# A lower bound for every wave function made of electron pairs in fixed orbitals: three C–H σ bonds and one C–N σ bond of nitrosomethane with its C–H6 bond stretched to 2.65 Å

Nitrosomethane (CH₃NO, SMILES CN=O), with its C–H6 bond stretched from 1.09 to 2.65 Å. Bond lengths in Å: C–N 1.44; C–H4, C–H5 1.09. We keep 8 electrons in 8 localized RHF/6-31G* orbitals, and freeze the other 16. Filled in the mean field: 1 = σ(C–N), 2 = σ(C–H4), 3 = σ(C–H5), 4 = σ(C–H6). Empty: 5 = σ*(C–H6), 6 = σ*(C–N), 7 = σ*(C–H4), 8 = σ*(C–H5). Only h_pp and the Coulomb and exchange integrals are kept, as no others matter below.

H = Σ h_pq E_pq + ½ Σ (pq|rs) (E_pq E_rs − δ_qr E_ps), where E_pq = a†_p↑ a_q↑ + a†_p↓ a_q↓. It is defined by these rounded integrals, in units of 5 millihartree, with h_pq = h_qp and (pq|rs) = (qp|rs) = (rs|pq). Any others are zero.
h11 = −782, h22 = −731, h33 = −731, h44 = −500, h55 = −534, h66 = −586, h77 = −544, h88 = −544
(11|11) = 157, (11|22) = 82, (11|33) = 82, (11|44) = 59, (11|55) = 71, (11|66) = 135, (11|77) = 80, (11|88) = 80, (22|22) = 140, (22|33) = 82, (22|44) = 60, (22|55) = 70, (22|66) = 87, (22|77) = 127, (22|88) = 82, (33|33) = 140, (33|44) = 60, (33|55) = 70, (33|66) = 87, (33|77) = 82, (33|88) = 127, (44|44) = 80, (44|55) = 82, (44|66) = 61, (44|77) = 59, (44|88) = 59, (55|55) = 89, (55|66) = 73, (55|77) = 68, (55|88) = 68, (66|66) = 129, (66|77) = 85, (66|88) = 85, (77|77) = 127, (77|88) = 82, (88|88) = 127
(12|12) = 3, (13|13) = 3, (14|14) = 2, (15|15) = 4, (16|16) = 33, (17|17) = 3, (18|18) = 3, (23|23) = 3, (24|24) = 3, (25|25) = 4, (26|26) = 5, (27|27) = 31, (28|28) = 4, (34|34) = 3, (35|35) = 4, (36|36) = 5, (37|37) = 4, (38|38) = 31, (45|45) = 35, (46|46) = 3, (47|47) = 3, (48|48) = 3, (56|56) = 5, (57|57) = 3, (58|58) = 3, (67|67) = 4, (68|68) = 4, (78|78) = 4

Proved bounds are rounded outwards, the gaps between them come from the printed numbers, and a number after “at most” is rounded up. Means, estimates and other approximate numbers below are rounded one at a time, so a list of them can miss its exact total in the last digit, and one that shows as zero may just be small.

Let E be the lowest energy of 8 electrons among states in which each of these orbitals is either empty or doubly occupied (seniority zero). They include perfect pairing, the antisymmetrized geminal power and pair coupled cluster in these orbitals, so a lower bound on E limits the expectation value of H in any of those wave functions.

## Pairs as hard-core bosons

Let b_p = a_p↓ a_p↑ and N_p = b_p†b_p, which is 0 or 1. The b of different orbitals commute, and b_p b_p† = 1 − N_p. On these states
H = Σ_p (2 h_pp + (pp|pp)) N_p + Σ_{p<q} (4 (pp|qq) − 2 K_pq) N_p N_q + Σ_{p<q} K_pq (b_p†b_q + b_q†b_p),
with K_pq = (pq|pq). Count departures from the mean-field state Φ by x_i = 1 − N_i for its filled orbitals and x_a = N_a for its empty ones. Then the first two sums are
D = −3305 + 531 x1 + 444 x2 + 444 x3 + 220 x4 + 99 x5 + 345 x6 + 349 x7 + 349 x8 + 322 x1x2 + 322 x1x3 + 232 x1x4 − 276 x1x5 − 474 x1x6 − 314 x1x7 − 314 x1x8 + 322 x2x3 + 234 x2x4 − 272 x2x5 − 338 x2x6 − 446 x2x7 − 320 x2x8 + 234 x3x4 − 272 x3x5 − 338 x3x6 − 320 x3x7 − 446 x3x8 − 258 x4x5 − 238 x4x6 − 230 x4x7 − 230 x4x8 + 282 x5x6 + 266 x5x7 + 266 x5x8 + 332 x6x7 + 332 x6x8 + 320 x7x8

## A trial state

Moving a pair from i to a raises D by some Δ. If that were the only excitation, it would have the amplitude −t, with t = K/(Δ/2 + √(Δ²/4 + K²)), and would lower the energy by K t. These are the main ones. Of the 16 excitations with a nonzero K, we keep only the ten with the largest t.

| i → a | K | Δ | t | K t |
| --- | --- | --- | --- | --- |
| 1 → 5 | 4 | 354 | 0.0113 | 0.05 |
| 1 → 6 | 33 | 402 | 0.0815 | 2.69 |
| 2 → 5 | 4 | 271 | 0.015 | 0.06 |
| 2 → 6 | 5 | 451 | 0.011 | 0.06 |
| 2 → 7 | 31 | 347 | 0.0886 | 2.75 |
| 3 → 5 | 4 | 271 | 0.015 | 0.06 |
| 3 → 6 | 5 | 451 | 0.011 | 0.06 |
| 3 → 8 | 31 | 347 | 0.0886 | 2.75 |
| 4 → 5 | 35 | 61 | 0.45499 | 15.92 |
| 4 → 6 | 3 | 327 | 0.009 | 0.03 |

Tuning the amplitudes numerically for the lowest energy gives
ψ = exp(−0.01 b5†b1 − 0.08 b6†b1 − 0.01 b5†b2 − 0.01 b6†b2 − 0.09 b7†b2 − 0.01 b5†b3 − 0.01 b6†b3 − 0.09 b8†b3 − 0.45 b5†b4) Φ.
Summing exactly over its 37 configurations gives ⟨x⟩ ≈ (0.006, 0.008, 0.008, 0.168, 0.169, 0.007, 0.008, 0.008). D has the mean −3286.44 and the hops −42.80, both rounded up, so E ≤ −3329.24.

## A nearly linear bound on D

The squares will need a positive multiple of each x, so first get rid of most of D's products. They are large, but they are nearly those of the square of the total charge. With y_i = −x_i and y_a = x_a, the sum Σ y is zero, so we may subtract (Σ λ_p y_p)(Σ y). That takes λ_p + λ_q from the coefficient of each y_p y_q, and λ_p from that of x_p, as x² = x. If every y_p y_q had the same coefficient, taking each λ to be half of it would remove them all. In general we tune the λ numerically for the best final bound, together with the bounds on the products that remain. That tuning allows the square of any combination of the b, or of the b†, and not only the simpler squares in the next section. Tuning the λ, with general squares and nothing rounded, reaches a lower bound of about −3329.53 (computed, not proved). With
λ = (160, 162, 162, 72, 110, 174, 158, 158),
D = −3305 + 371 x1 + 282 x2 + 282 x3 + 148 x4 − 11 x5 + 171 x6 + 191 x7 + 191 x8 − 6 x1x5 − 140 x1x6 + 4 x1x7 + 4 x1x8 − 2 x2x3 − 2 x2x6 − 126 x2x7 − 2 x3x6 − 126 x3x8 − 76 x4x5 + 8 x4x6 − 2 x5x6 − 2 x5x7 − 2 x5x8 + 4 x7x8
Keep each positive product k_ia x_i x_a whose filled and empty orbitals are joined by a hop, and drop the other positive products. Bound each negative one by its own x, using x_p (1 − x_q) ≥ 0:
−6 x1x5 ≥ −6 x1, −140 x1x6 ≥ −111 x1 − 29 x6, −2 x2x3 ≥ −2 x3, −2 x2x6 ≥ −2 x6, −126 x2x7 ≥ −126 x7, −2 x3x6 ≥ −2 x6, −126 x3x8 ≥ −126 x8, −76 x4x5 ≥ −76 x4, −2 x5x6 ≥ −2 x6, −2 x5x7 ≥ −2 x7, −2 x5x8 ≥ −2 x8
That leaves
D ≥ −3305 + 254 x1 + 282 x2 + 280 x3 + 72 x4 − 11 x5 + 136 x6 + 63 x7 + 63 x8 + 4 x1x7 + 4 x1x8 + 8 x4x6

## Squares that vanish to first order

To first order in its amplitudes, a state like ψ is annihilated by B_i = b_i† + Σ_a t_ia b_a† and by B_a = b_a + Σ_i t_ia b_i. Subtract Σ z_p B_p†B_p from H. Subtract the square of b_i†b_a + t_ia too, with the weight k_ia, which uses up a kept product and costs k_ia t_ia². That removes the hop between i and a exactly if t_ia = K_ia/(z_i + z_a + k_ia). The squares of the B also contain z_p x_p + r_p (1 − x_p), where r_p = Σ_q z_q t_pq², which we round up, and the r are what lowers the bound. A hop c between two filled or two empty orbitals becomes a square when |c| (x_p + x_q) is added, so that is taken from the x too. The z should be as large as all this allows. Subtracting μ Σ y trades the filled orbitals' coefficients against the empty ones'. The numerically tuned value μ = −43 leaves room for
z = (205.4, 231.9, 229.9, 32.2, 32.7, 169.2, 98.9, 98.9)
B1 = b1† + (4/238.1) b5† + (33/374.6) b6† + (3/308.3) b7† + (3/308.3) b8†
B2 = b2† + (4/264.6) b5† + (5/401.1) b6† + (31/330.8) b7† + (4/330.8) b8†
B3 = b3† + (4/262.6) b5† + (5/399.1) b6† + (4/328.8) b7† + (31/328.8) b8†
B4 = b4† + (35/64.9) b5† + (3/209.4) b6† + (3/131.1) b7† + (3/131.1) b8†
B5 = b5 + (4/238.1) b1 + (4/264.6) b2 + (4/262.6) b3 + (35/64.9) b4
B6 = b6 + (33/374.6) b1 + (5/401.1) b2 + (5/399.1) b3 + (3/209.4) b4
B7 = b7 + (3/308.3) b1 + (31/330.8) b2 + (4/328.8) b3 + (3/131.1) b4
B8 = b8 + (3/308.3) b1 + (4/330.8) b2 + (31/328.8) b3 + (3/131.1) b4

The squares' cross terms also change the hops between two filled or two empty orbitals, to c = K_pq − Σ_s z_s t_ps t_qs. The table below adds up their unrounded sizes for each orbital, and rounds up. The c are about
2.70 for 1–2, 2.70 for 1–3, 1.45 for 1–4, 2.74 for 2–3, 2.46 for 2–4, 2.46 for 3–4, 4.36 for 5–6, 2.20 for 5–7, 2.20 for 5–8, 3.51 for 6–7, 3.51 for 6–8, 3.44 for 7–8

| orbital | coefficient of x, with μ | z | r | sizes of its leftover hops | what is left |
| --- | --- | --- | --- | --- | --- |
| 1 | 211 | 205.4 | 1.342 | 6.86 | 0.082 |
| 2 | 239 | 231.9 | 0.917 | 7.91 | 0.107 |
| 3 | 237 | 229.9 | 0.928 | 7.91 | 0.118 |
| 4 | 29 | 32.2 | 9.649 | 6.37 | 0.079 |
| 5 | 32 | 32.7 | 9.53 | 8.76 | 0.07 |
| 6 | 179 | 169.2 | 1.673 | 11.38 | 0.093 |
| 7 | 106 | 98.9 | 2.107 | 9.15 | 0.057 |
| 8 | 106 | 98.9 | 2.114 | 9.15 | 0.064 |

No leftover is negative. The terms k t² add up to at most 0.003. Hence E ≥ −3305 − 1.342 − 0.917 − 0.928 − 9.649 − 9.53 − 1.673 − 2.107 − 2.114 − 0.003 = −3333.263.

The lower bound is at most 4.03 below the upper bound. Evaluating each nonnegative part in ψ shows where that slack lies.

| part | slack |
| --- | --- |
| the squares for the filled orbitals | 0.41 |
| the squares for the empty orbitals | 0.41 |
| the squares for the leftover hops | 3.03 |
| the squares of the b_i†b_a + t | 0.01 |
| the products that were dropped or bounded | 0.13 |
| the leftover terms in x, and rounding | 0.03 |
| rounding of the total and of the rows above | 0.01 |

## Putting the other hops to work

A hop K between two filled or two empty orbitals was paid for by the plain square of b_p + b_q or its adjoint, which doesn't vanish on ψ. Use the square of B_p + B_q instead. It pays for part of the main hops as well, and should win back up to about K Σ_s (t_ps + t_qs)².

| hop | K | estimated gain |
| --- | --- | --- |
| 1–2 | 3 | 0.07 |
| 1–3 | 3 | 0.07 |
| 1–4 | 2 | 0.64 |
| 2–3 | 3 | 0.07 |
| 2–4 | 3 | 0.97 |
| 3–4 | 3 | 0.97 |
| 5–6 | 5 | 1.60 |
| 5–7 | 3 | 0.99 |
| 5–8 | 3 | 0.99 |
| 6–7 | 4 | 0.09 |
| 6–8 | 4 | 0.09 |
| 7–8 | 4 | 0.10 |

Do this for 1–4, 2–4, 3–4, 5–6, 5–7, 5–8, 6–7, 6–8 and 7–8, and skip any hop whose estimate is under 5% of the largest. So subtract Σ Z_pq B_p†B_q, where the matrix Z has z on its diagonal and these K off it, and is positive definite. The amplitudes must now solve Σ_j Z_ij t_ja + Σ_b t_ib Z_ba + k_ia t_ia = K_ia, and r_p = Σ t_pq Z_qs t_sp. With μ = −41, take
z = (208.4, 236, 234, 37.7, 36.9, 177.3, 104.5, 104.5)
B1 = b1† + 0.0106 b5† + 0.0852 b6† + 0.0081 b7† + 0.0081 b8†
B2 = b2† + 0.0082 b5† + 0.011 b6† + 0.0906 b7† + 0.0104 b8†
B3 = b3† + 0.0083 b5† + 0.0111 b6† + 0.0105 b7† + 0.0912 b8†
B4 = b4† + 0.4674 b5† + 0.0016 b6† + 0.0087 b7† + 0.0087 b8†
B5 = b5 + 0.0106 b1 + 0.0082 b2 + 0.0083 b3 + 0.4674 b4
B6 = b6 + 0.0852 b1 + 0.011 b2 + 0.0111 b3 + 0.0016 b4
B7 = b7 + 0.0081 b1 + 0.0906 b2 + 0.0105 b3 + 0.0087 b4
B8 = b8 + 0.0081 b1 + 0.0104 b2 + 0.0912 b3 + 0.0087 b4

The squares' cross terms also change the hops between two filled or two empty orbitals, to c = K_pq − Z_pq − Σ t_ps Z_su t_uq. The table below adds up their unrounded sizes for each orbital, and rounds up. The c are about
2.70 for 1–2, 2.70 for 1–3, −0.45 for 1–4, 2.73 for 2–3, −0.41 for 2–4, −0.41 for 3–4, −0.37 for 5–6, −0.52 for 5–7, −0.52 for 5–8, −0.41 for 6–7, −0.41 for 6–8, −0.47 for 7–8

| orbital | coefficient of x, with μ | z | r | sizes of its leftover hops | what is left |
| --- | --- | --- | --- | --- | --- |
| 1 | 213 | 208.4 | 1.327 | 5.85 | 0.077 |
| 2 | 241 | 236 | 0.916 | 5.84 | 0.076 |
| 3 | 239 | 234 | 0.928 | 5.84 | 0.088 |
| 4 | 31 | 37.7 | 8.135 | 1.28 | 0.155 |
| 5 | 30 | 36.9 | 8.358 | 1.41 | 0.048 |
| 6 | 177 | 177.3 | 1.572 | 1.2 | 0.072 |
| 7 | 104 | 104.5 | 1.986 | 1.4 | 0.086 |
| 8 | 104 | 104.5 | 1.994 | 1.4 | 0.094 |

No leftover is negative. Rounding the amplitudes leaves hops between filled and empty orbitals whose sizes add up to at most 0.126. The terms k t² add up to at most 0.001. Hence E ≥ −3305 − 1.327 − 0.916 − 0.928 − 8.135 − 8.358 − 1.572 − 1.986 − 1.994 − 0.126 − 0.001 = −3330.343.

The lower bound is at most 1.11 below the upper bound. Evaluating each nonnegative part in ψ shows where that slack lies.

| part | slack |
| --- | --- |
| the squares for the filled orbitals | 0.11 |
| the squares for the empty orbitals | 0.08 |
| the squares for the leftover hops | 0.61 |
| the squares of the b_i†b_a + t | 0.01 |
| the products that were dropped or bounded | 0.13 |
| the leftover terms in x, and rounding | 0.17 |

## Testing a natural-orbital functional

Piris's functional PNOF7 prescribes the means of x_p x_q and b_p†b_q directly, without a wave function. Pair the orbitals as 1–6, 2–7, 3–8 and 4–5, and let φ_p = √(⟨x_p⟩(1 − ⟨x_p⟩)). The two orbitals of a pair are excited together, with ⟨b_i†b_a⟩ = −φ_i. Orbitals of different pairs are excited independently, and yet have ⟨b_p†b_q⟩ = −φ_p φ_q. With ⟨x⟩ = 0.01, 0.012, 0.012 and 0.194 for the pairs, which is near its minimum, and 0 for any other orbital, its energy is about −3332.92. That is below the bound, so no paired state has these means, and some part of the proof must be negative for them.

| part | value for PNOF7 |
| --- | --- |
| the squares for the filled orbitals | −1.66 |
| the squares for the empty orbitals | −2.11 |
| the squares for the leftover hops | 0.84 |
| the squares of the b_i†b_a + t | 0.01 |
| the products that were dropped or bounded | 0.17 |
| the leftover terms in x, and rounding | 0.17 |

## Result

So, rounding outwards, −3330.35 ≤ E ≤ −3329.24 is proved for this Hamiltonian. The window is 1.11 wide (about 5.5 millihartree), against the 24.24 by which the upper bound lies below the mean-field determinant. Diagonalizing in floating point gives E ≈ −3329.33, which isn't part of the proof.